⁴⁸Ti in the s1/2–d3/2–f7/2 shell model with a contact force, spin 0

⁴⁸Ti is modelled as eight protons and twelve neutrons outside an inert ²⁸Si core, in the finite basis of the orbits 1s1/2, 0d3/2 and 0f7/2 at ε = 0, 1.3 and 3.6 MeV. They interact only through the contact force −C b³ δ(r₁ − r₂), for oscillator orbitals of length b, with C = 50 MeV. Bound E, the lowest of the 607 levels with spin I = 0 and either parity.

Bounds are rounded outwards (lower ones down, upper ones up). Gaps come from the printed numbers.

Some diagonal elements of the interaction V, in MeV:
d3/2–d3/2, J = 0…3: −1.67, −1.00, −0.33, −1.00
d3/2–f7/2, J = 2…5: −2.24, −0.75, −0.50, −0.95 (T = 0) and 0, −0.25, 0, −0.79 (T = 1)
f7/2–f7/2, J = 0…7: −2.43, −1.27, −0.58, −0.60, −0.28, −0.57, −0.14, −0.99
Between J = 0 pairs in s1/2, d3/2, f7/2, V ≈ [−2.03, −0.70, −0.89; −0.70, −1.67, −1.85; −0.89, −1.85, −2.43].

Average over all determinants of protons (s1/2)² (d3/2)⁴ (f7/2)², neutrons (s1/2)² (d3/2)⁴ (f7/2)⁶. Pair counts times means of the unrounded V, isospin 0 then 1, are 3·(−2.0338) + 3·(−2.0338) for s1/2–s1/2, 8·(−0.7441) + 24·(−0.2480) for s1/2–d3/2, 8·(−0.6697) + 24·(−0.2232) for s1/2–f7/2, 10·(−1.0000) + 18·(−0.5556) for d3/2–d3/2, 16·(−0.9822) + 48·(−0.3274) for d3/2–f7/2 and 6.75·(−0.8107) + 21.25·(−0.3474) for f7/2–f7/2. With Σε = 39.2, this centroid, taken without regard to spin, is −59.91.

H is the sum over 190 pairs of V + (ε₁ + ε₂)/19, whose lowest eigenvalues, with their (J, T), are at least −4.244 (0⁺, 1), −2.682 (1⁺, 0), −1.988 (2⁻, 0), −1.606 (1⁺, 0), −1.454 (0⁺, 1), −1.051 (4⁻, 0), −0.988 (3⁺, 0), −0.956 (2⁺, 1) and −0.831 (3⁻, 0). So E ≥ 190·(−4.244) ≥ −806.36. By Yang's bound one pair state holds at most 20·10/(2·28) = 25/7 pairs, so filling the multiplets gives E ≥ (75/7)·(−4.244) + (75/7)·(−2.682) + (125/7)·(−1.988) + (75/7)·(−1.606) + (75/7)·(−1.454) + (225/7)·(−1.051) + 25·(−0.988) + (375/7)·(−0.956) + (130/7)·(−0.831) ≥ −267.63.

Minimizing ⟨H⟩ over two-body density matrices that obey necessary conditions gives a lower bound. Coupled to good angular momentum, the matrix has 47 entries, with ⟨I²⟩ = 0 and ⟨T²⟩ ≥ 6. D, Q and G require ⟨O†O⟩ ≥ 0 for O = aa, a†a† and a†a, and T1 and T2 require ⟨O†O + OO†⟩ ≥ 0 for a†a†a† and a†a†a, in blocks labelled by the rank, parity and isospin of O. Where a row's optimum clearly violates a block not yet imposed, one is named. The last row gives up isospin averaging, to fix exactly Z = 8 valence protons.
conditions | blocks, largest size | E ≥ | gap | violated eigenvalue | time
D | 18, 4 | −584.73 | 8062% | G(1⁺, 0): −31 | 20 ms
DQ | 36, 4 | −121.30 | 855% | G(1⁺, 0): −2.6 | 40 ms
DG | 42, 5 | −72.27 | 92% | Q(3⁻, 0): −0.23 | 60 ms
DQG | 60, 5 | −70.08 | 58% | T2(9/2⁻, 1/2): −0.17 | 70 ms
+T1 | 93, 13 | −69.96 | 56% | T2(3/2⁻, 1/2): −0.12 | 0.2 s
+T2 | 132, 38 | −66.74 | 6.2% | – | 0.7 s
+sharp Z | 144, 76 | −66.59 | 3.9% | – | 6 s
From above, diagonalization in the better parity sector (12,249 states, 4 s) gives −66.34. So −66.59 ≤ E ≤ −66.34 MeV, with the lower bound from the +sharp Z row, whose own certificate isn't printed. Gaps to that upper bound are shares of 6.43 MeV, the trial state's gain below the centroid.

In the trial state, the DQG certificate's squares make up its gap of 3.74 MeV (G 70%, Q 30%). Of its 24 G blocks, these matter most. Listed, from unrounded values, are the lowest eigenvalue at the DQ optimum, the MeV lost if the block is dropped, its squares' value in the trial state, and the main transitions in its leading square (where that is well determined).
block | eigenvalue | loss | value | transitions
(3⁺, 0) | −1.61 | 4.4 | 0.06 | 95% f7/2→f7/2, 5% d3/2→d3/2
(5⁺, 0) | −0.52 | 2.9 | 0.07 | 100% f7/2→f7/2
(1⁺, 0) | −2.57 | 1.1 | 0.05 | –
(3⁻, 0) | −1.18 | 0.77 | 0.17 | 70% f7/2→s1/2, 17% f7/2→d3/2, 8% s1/2→f7/2
(1⁺, 1) | −0.66 | 0.72 | 1.50 | 36% f7/2→f7/2, 31% d3/2→d3/2, 22% d3/2→s1/2
(2⁻, 1) | −0.14 | 0.29 | 0.54 | 89% f7/2→d3/2, 11% d3/2→f7/2
(2⁻, 0) | −0.94 | 0.24 | 0.05 | 83% f7/2→d3/2, 17% d3/2→f7/2
(5⁻, 0) | −0.94 | 0.15 | 0.08 | 78% f7/2→d3/2, 22% d3/2→f7/2

The orbits' occupations (uncertified), and the number of pairs in the fullest J = 0 isotriplet:
optimum | s1/2 | d3/2 | f7/2 | pairs
DQ | 2.29 | 5.85 | 11.86 | 20.81
DQG | 3.86 | 7.13 | 9.00 | 3.91
+T1 | 3.83 | 7.01 | 9.16 | 4.00
+T2 | 3.92 | 7.50 | 8.58 | 3.55
diagonalization | 3.94 | 7.57 | 8.49 | 3.56

The lowest level of each of these spins, with the same H, has these two lower bounds and upper bound:
I | DQG | +T2, proton number fixed exactly | E ≤
0 | −70.08 | −66.59 | −66.34
2 | −69.93 | −66.41 | −64.23
4 | −69.58 | −65.96 | −63.62
6 | −69.01 | −65.15 | −63.53
8 | −68.19 | −63.97 | −62.27
10 | −67.11 | −62.43 | −60.76
These figures can't order I = 2 against I = 0. Above the I = 0 level, I = 4 lies at 0.38 to 2.97, I = 6 lies at 1.19 to 3.06 and I = 8 lies at 2.37 to 4.32 MeV, and I = 10 lies above it too.